Weighted Anderson clusters for a spin-(5/2, ½, ½) Heisenberg strip with three sites, one triangle and one pentagon per cell

Each cell n ∈ ℤ has spins aₙ, bₙ and cₙ of lengths 5/2, ½ and ½ (ħ = 1), and

H = Σₙ [0.75 (aₙ·bₙ + bₙ·aₙ₊₁ + bₙ·bₙ₊₁) + aₙ·cₙ + cₙ·aₙ₊₂].

Bound the ground-state energy per cell, e, by sharing each coupling among its copies in a finite cluster, equally and then optimally.

Gaps come from the printed, rounded bounds.

If the translates of K add up to H, then e is at least K's lowest level. All bounds are verified and rounded outwards. On the consecutive sites b₁, c₁, a₂, b₂, c₂, a₃ (written b₁…a₃), equal shares give

K = (3/4) (a₂·b₂ + b₁·b₂) + (3/8) (b₁·a₂ + b₂·a₃) + a₂·c₂ + c₁·a₃.

The lowest sectors of K begin at −5.068 for total spin 1 (14 multiplets), −5.344 for 2 (16), −5.638 for 3 (16) and −4.942 for 4 (15). So e ≥ −5.638.

The lowest multiplet has ⟨b₁·a₂⟩ = −1.75 and ⟨b₂·a₃⟩ = −1.23. To first order, moving part of a positive coupling to a copy with a higher mean raises the level. Optimizing and rounding gives

K = 0.75 a₂·b₂ + 0.15 b₁·a₂ + 0.6 b₂·a₃ + a₂·c₂ + c₁·a₃ + 0.75 b₁·b₂.

The lowest sectors of K begin at −4.749 for total spin 1, −5.150 for 2, −5.5452 for 3 and −5.490 for 4. So e ≥ −5.546. This cluster's −5.540 in the table below uses the shares before rounding.

Matrix-product states of bond dimension χ give e ≤ −4.564 (χ = 2), −4.921 (χ = 4), −4.976 (χ = 8) and −4.978 (χ = 16 to 48). For 7 of the 12 clusters tried, picked by their results, the table has the lower bound with equal shares, that level's total spin, and the bound with optimized shares. A gap is the distance to −4.978 as a fraction of |e| ≈ 4.978.

cluster | spins | states | equal shares | total spin | gap | optimized | gap | time
b₁…a₃ | 6 | 576 | −5.638 | 3 | 13% | −5.540 | 11% | 0.03 s
a₁…a₃ | 7 | 3456 | −5.208 | 11/2 | 4.6% | −5.056 | 1.6% | 0.1 s
b₁…c₃ | 8 | 2304 | −5.692 | 2 | 14% | −5.493 | 10% | 0.1 s
a₁…b₃ | 8 | 6912 | −5.248 | 5 | 5.4% | −5.049 | 1.4% | 0.3 s
c₁…a₄ | 8 | 6912 | −5.253 | 5 | 5.5% | −5.055 | 1.5% | 0.3 s
b₁…a₄ | 9 | 13824 | −5.306 | 9/2 | 6.6% | −5.049 | 1.4% | 0.7 s
b₁…b₄ | 10 | 27648 | −5.348 | 4 | 7.4% | −5.043 | 1.3% | 3 s

So −5.043 ≤ e ≤ −4.978. The lower bound comes from the row b₁…b₄, by a separate certificate that is not printed. On a₁…a₃ optimizing gains 0.152. With the rest kept equal, reweighting aₙ·bₙ and bₙ·aₙ₊₁ alone recovers 4% of the unrounded gain; aₙ·cₙ alone, 99% (separate gains need not add up).

On b₁…b₄, the rounded shares below, listed from left to right, prove e ≥ −5.045. This cluster's −5.043 in the table above uses the shares before rounding. At the optimum, some state of the lowest level gives all copies of a term one mean. The means are uncertified.

term | copies' means at equal shares | new shares | common mean at the optimum | trial state
aₙ·bₙ | −1.41, −1.45, −1.73 | 0.37, 0.33, 0.05 | −1.483 | −1.469
bₙ·aₙ₊₁ | −1.73, −1.45, −1.41 | 0.05, 0.33, 0.37 | −1.483 | −1.469
aₙ·cₙ | −1.47, −1.74 | 0.99, 0.01 | −1.490 | −1.467
cₙ·aₙ₊₂ | −1.74, −1.47 | 0.01, 0.99 | −1.490 | −1.467
bₙ·bₙ₊₁ | 0.21, 0.21, 0.21 | 0.28, 0.19, 0.28 | 0.216 | 0.212

With coupling J on aₙ·bₙ, bₙ·aₙ₊₁ and bₙ·bₙ₊₁, the cluster b₁…a₃ has these rounded best shares. The upper bounds use χ ≤ 16.

J | equal-share bound | shares of bₙ·aₙ₊₁ | e ≥ | e ≤
0.375 | −4.568 | 0.07, 0.305 | −4.520 | −3.959
1.125 | −6.710 | 0.2, 0.925 | −6.565 | −6.002
1.5 | −7.782 | 0.3, 1.2 | −7.601 | −7.028
2.25 | −9.932 | 0.4, 1.85 | −9.649 | −9.086